Blume–Emery–Griffiths model on the pyrochlore lattice, with J₁, J₂, J₃, J₃′, K₁ and D

The infinite pyrochlore lattice has sites (0,0,0), (1,1,0), (1,0,1), (0,1,1), repeated with periods (2,2,0), (2,0,2) and (0,2,2), with metric R² = x² + y² + z². Each site has a spin S = 0 or ±1, and H = Σ J SᵢSⱼ + Σ K Sᵢ²Sⱼ² + Σ D Sᵢ², counting each pair once, with couplings labelled by symmetry class.

class | R² | example | pairs per site
1 | 2 | (0,0,0) to (1,1,0) | 3
2 | 6 | (0,0,0) to (2,−1,1) | 6
3 | 8 | (0,0,0) to (−2,2,0), no site at its midpoint | 3
3′ | 8 | (0,0,0) to (2,2,0), a site at its midpoint | 3

Bound the ground-state energy per site, E₀, for (J₁, J₂, J₃, J₃′, K₁, D) = (10, 4, −10, 11, 2, 52), (12, 2, −6, 6, 4, 21) and (4, −2, 1, −1, 4, 1).

With spatial averages Q = ⟨S²⟩, C = ⟨SᵢSⱼ⟩ and X = ⟨Sᵢ²Sⱼ²⟩, the energy per site is E = 3J₁C₁ + 6J₂C₂ + 3J₃C₃ + 3J₃′C₃′ + 3K₁X₁ + DQ. An inequality that holds in every state of a small cluster can be averaged over all the cluster's symmetry images. That makes it a linear constraint on these moments in any configuration, periodic or not. Below, a, b, c, … are the values on a cluster's sites, in order, and brackets give the classes of their pairs. Each step adds a constraint that the last optimum violates, and minimizes E again. The steps were picked from a wider search, with the final certificate known.

For (10, 4, −10, 11, 2, 52), E = 52Q + 30C₁ + 24C₂ − 30C₃ + 33C₃′ + 6X₁. Term by term, E ≥ −117 at the moments (Q, C₁, C₂, C₃, C₃′, X₁) = (0, −1, −1, 1, −1, 0).
On the pair a (0,0,0), b (−2,2,0) [in class 3], the integer N = a−b has ⟨N⟩ = 0 and ⟨N²⟩ = 2Q − 2C₃, so N(N−1) ≥ 0 gives L₁ = Q − C₃ ≥ 0. It was −1 at the last optimum; now linear programming gives E ≥ −87 at (0, −1, −1, 0, −1, 0).
On (0,0,0), (2,2,0) [in class 3′], a² + b² + 2ab ≥ 0 in all 3² states, so L₂ = Q + C₃′ ≥ 0. It was −1; now E ≥ −65 at (1, −1, −1, 1, −1, 0).
On (0,0,0), (1,1,0) [in class 1], ab + a²b² ≥ 0 in all 3² states, so L₃ = C₁ + X₁ ≥ 0. It was −1; now E ≥ −59 at (1, −1, −1, 1, −1, 1).
On the right triangle a (0,0,0), b (2,2,0), c (1,0,1) [ac in class 1; bc in 2; ab in 3′], a² + b² + 2ab + ac + bc ≥ 0 in all 3³ states, so L₄ = 2Q + C₁ + C₂ + 2C₃′ ≥ 0. It was −2; now E ≥ −26 at (1, −1, −1, 1, 0, 1).
On (2,2,0), (1,0,1), (3,1,2) [all pairs in class 2], ab + ac + bc ≥ −1 in all 3³ states, so L₅ = 1 + 3C₂ ≥ 0. It was −2; now E ≥ −21 at (1, −1, −1/3, 1, −1/3, 1).
On (0,0,0), (1,1,0), (2,2,0) [ab, bc in 1; ac in 3′], a² + c² + ab + 2ac + bc ≥ 0 in all 3³ states, so L₆ = Q + C₁ + C₃′ ≥ 0. It was −1/3; now E ≥ −16 at (1, −1/3, −1/3, 1, −2/3, 1/3).
On the sites of L₃, −a² − b² + a²b² ≥ −1 in all 3² states, so L₇ = 1 − 2Q + X₁ ≥ 0. It was −2/3; now E ≥ −37/3 at (2/3, −1/3, −1/3, 2/3, −1/3, 1/3).
On the regular tetrahedron a (0,0,0), b (1,1,0), c (1,0,1), d (0,1,1), add these lines, whose means follow the arrows:
  −2(a² + b² + c² + d²) → −8Q
  a²b² + a²c² + a²d² + b²c² + b²d² + c²d² → 6X₁
Over 3⁴ states the least sum is −3, so L₈ = 3 − 8Q + 6X₁ ≥ 0. It was −1/3; now E ≥ −49/4 at (3/4, −1/3, −1/3, 3/4, −5/12, 1/2).
On a (2,1,−1), b (0,0,0), c (2,2,0), d (1,0,1), e (0,1,1), add:
  a² + b² + c² + e² → 4Q
  2(ac + be) + bd + de → 6C₁
  2(ab + ce) + ad + cd → 6C₂
  2(ae + bc) → 4C₃′
Over 3⁵ states the least sum is 0, so L₉ = 2Q + 3C₁ + 3C₂ + 2C₃′ ≥ 0. It was −4/3; now E ≥ −21/4 at (3/4, 0, 0, 3/4, −3/4, 1/2).
The certificate is E + 21/4 = 30L₁ + 11L₂ + 6L₆ + (9/2)L₇ + (1/4)L₈ + 8L₉, in which no term is negative. From above, a search of periodic cells suggests S = 0 at (1,2,−1), (1,0,1), (−1,2,1), (3,2,1), (−1,0,3), (3,0,3), (1,2,3), (1,0,5); S = −1 at (0,0,0), (1,1,0), (−2,2,0), (−1,3,0), (0,1,1), (2,3,1), (0,−2,2), (−2,0,2), (3,1,2), (1,3,2), (0,−1,3), (2,1,3); otherwise S = +1, with periods (4,4,0), (4,0,4), (0,4,4) (32-site cell). Per cell SᵢSⱼ sums to 0 over 96, 0 over 192, 72 over 96 and −72 over 96 pairs, which matches the optimum, so E₀ = −21/4.
Relative to the ordering energy (a uniformly random configuration’s energy minus this one’s), 112/3 + 21/4 = 511/12, the gap went 262%, 192%, 140%, 126%, 49%, 37%, 25%, 17%, 16%, 0, and dropping one constraint reopens it to 58% (L₁), 14% (L₆), 1.8% (L₇), 0.59% (L₈) or 16% (L₉). Dropping just L₂ costs nothing. For general couplings the multipliers are −3J₃ on L₁, 2J₂ + 3J₃′ − 3J₁ on L₂, 3J₁ − 6J₂ on L₆, (9J₃′ − 9J₃ − 12K₁ − 3D)/2 on L₇, (3J₃ − 3J₃′ + 6K₁ + D)/4 on L₈ and 2J₂ on L₉. Varying K₁ alone, the proof holds for 11/6 ≤ K₁ ≤ 11/4. Above 11/4 the structure is beaten by S = −1 at (1,1,0), (0,1,1), (2,3,1), (1,3,2); S = +1 at (3,3,0), (1,5,0), (0,5,1), (0,3,3); otherwise S = 0, with periods (2,0,2), (2,4,−2), (−2,4,2) (16-site cell), with moments (1/2, 0, 0, 1/2, −1/2, 1/6).

For (12, 2, −6, 6, 4, 21), E = 21Q + 36C₁ + 12C₂ − 18C₃ + 18C₃′ + 12X₁. With L₁ to L₉, E ≥ −17 at (1, −1, 1/3, 1, 0, 1).
On the rectangle a (−2,1,−1), b (0,0,0), c (−2,2,0), d (0,1,1) [ac, bd in 1; ab, cd in 2; ad, bc in 3], N = b+d−a−c has ⟨N⟩ = 0 and ⟨N²⟩ = 4Q + 4C₁ − 4C₂ − 4C₃, so N(N−1) ≥ 0 gives L₁₀ = Q + C₁ − C₂ − C₃ ≥ 0. It was −4/3; now E ≥ −45/8 at (3/8, 0, 0, 3/8, −3/8, 0).
On (0,0,0), (1,1,0), (1,0,1) [all pairs in class 1], −a² − b² − c² + a²b² + a²c² + b²c² ≥ −1 in all 3³ states, so L₁₁ = 1 − 3Q + 3X₁ ≥ 0. It was −1/8; now E ≥ −11/2 at (1/2, 0, 0, 1/2, −1/2, 1/6).
The certificate is E + 11/2 = 6L₁ + 2L₂ + (3/2)L₈ + 8L₉ + 12L₁₀ + L₁₁. Take S = −1 at (1,1,0), (0,1,1), (2,3,1), (1,3,2); S = +1 at (3,3,0), (1,5,0), (0,5,1), (0,3,3); otherwise S = 0, with periods (2,0,2), (2,4,−2), (−2,4,2) (16-site cell). Per cell SᵢSⱼ sums to 0 over 48, 0 over 96, 24 over 48 and −24 over 48 pairs, which matches the optimum, so E₀ = −11/2.
Relative to the ordering energy, 58/3 + 11/2 = 149/6, the gap went 46%, 0.50%, 0, and dropping one constraint reopens it to 14% (L₁), 2.0% (L₈), 40% (L₉), 46% (L₁₀) or 0.50% (L₁₁). Dropping just L₂ costs nothing. The simpler choice of S = −1 where x + y − z ≡ 2 mod 8; S = +1 for 6; otherwise S = 0 (8-site cell) has moments (1/4, 0, 0, 1/4, −1/4, 0), so the certificate's nonzero terms are L₈ = 1 and L₁₁ = 1/4, and it lies (3/2)·1 + 1/4 = 7/4 above the lower bound.

For (4, −2, 1, −1, 4, 1), E = Q + 12C₁ − 12C₂ + 3C₃ − 3C₃′ + 12X₁. With L₁ to L₁₁, E ≥ −18 at (0, 0, 1, −1, 1, 0).
On (0,0,0), (2,−1,1) [in class 2], (b−a)(b−a−1) ≥ 0 gives L₁₂ = Q − C₂ ≥ 0. It was −1; now E ≥ −17 at (1, −1, 1, −1, 1, 1).
On (0,0,0), (1,1,0), (2,−1,1) [ab in 1; ac, bc in 2], (a+b−2c)(a+b−2c−1) ≥ 0 gives L₁₃ = 3Q + C₁ − 4C₂ ≥ 0. It was −2; now E ≥ −11 at (1, −1, 1/2, −1, 1, 1).
On (0,0,0), (2,2,0), (2,0,2) [bc in 3; ab, ac in 3′], (b+c−2a)(b+c−2a−1) ≥ 0 gives L₁₄ = 3Q + C₃ − 4C₃′ ≥ 0. It was −2; now E ≥ −19/2 at (1, −1, 1/2, −1, 1/2, 1).
On the octahedron a (2,1,−1), b (1,2,−1), c (0,0,0), d (2,2,0), e (1,0,1), f (0,1,1) [ab, ad, bd, ce, cf, ef in 1; ac, ae, bc, bf, de, df in 2; af, be, cd in 3′], N = a+b−c+d−e−f has ⟨N⟩ = 0 and ⟨N²⟩ = 6Q + 12C₁ − 12C₂ − 6C₃′, so N(N−1) ≥ 0 gives L₁₅ = Q + 2C₁ − 2C₂ − C₃′ ≥ 0. It was −5/2; now E ≥ −31/6 at (1/3, 0, 1/4, −1, −1/6, 0).
On the sites of L₈, add:
  −(a² + b² + c² + d²) → −4Q
  a²b² + a²c² + a²d² + b²c² + b²d² + c²d² → 6X₁
Over 3⁴ states the least sum is −1, so L₁₆ = 1 − 4Q + 6X₁ ≥ 0. It was −1/3; now E ≥ −67/14 at (5/14, −1/14, 1/4, −1, −2/7, 1/14).
On a (1,1,0), b (2,2,0), c (1,0,1), d (0,1,1), e (2,0,2), f (0,2,2) [ab, ac, ad, cd, ce, df in 1; ae, af, bc, bd, cf, de in 2; be, bf, ef in 3], N = a−b+c+d−e−f has ⟨N⟩ = 0 and ⟨N²⟩ = 6Q − 12C₂ + 6C₃, so N(N−1) ≥ 0 gives L₁₇ = Q − 2C₂ + C₃ ≥ 0. It was −8/7; now E ≥ −3/2 at (1/2, −1/6, 1/4, 0, −1/3, 1/6).
The certificate is E + 3/2 = 6L₃ + (1/4)L₈ + 3L₁₅ + (3/4)L₁₆ + 3L₁₇. Take S = −1 where x − z ≡ 1 mod 4; S = +1 for 3; otherwise S = 0 (8-site cell). Per cell SᵢSⱼ sums to −4 over 24, 8 over 48, −4 over 24 and −4 over 24 pairs, and the moments are (1/2, −1/6, 1/6, −1/6, −1/6, 1/6), so E₀ = −3/2.
Relative to the ordering energy, 6 + 3/2 = 15/2, the gap went 220%, 207%, 127%, 107%, 49%, 44%, 0, and dropping one constraint reopens it to 11% (L₃), 60% (L₁₅), 2.2% (L₁₆) or 44% (L₁₇). Dropping just L₈ costs nothing. The simpler choice of S = 0 everywhere has moments (0, 0, 0, 0, 0, 0), so the certificate's nonzero terms are L₈ = 3 and L₁₆ = 1, and it lies (1/4)·3 + (3/4)·1 = 3/2 above the lower bound.

The searches whose results were kept took 0.7 s.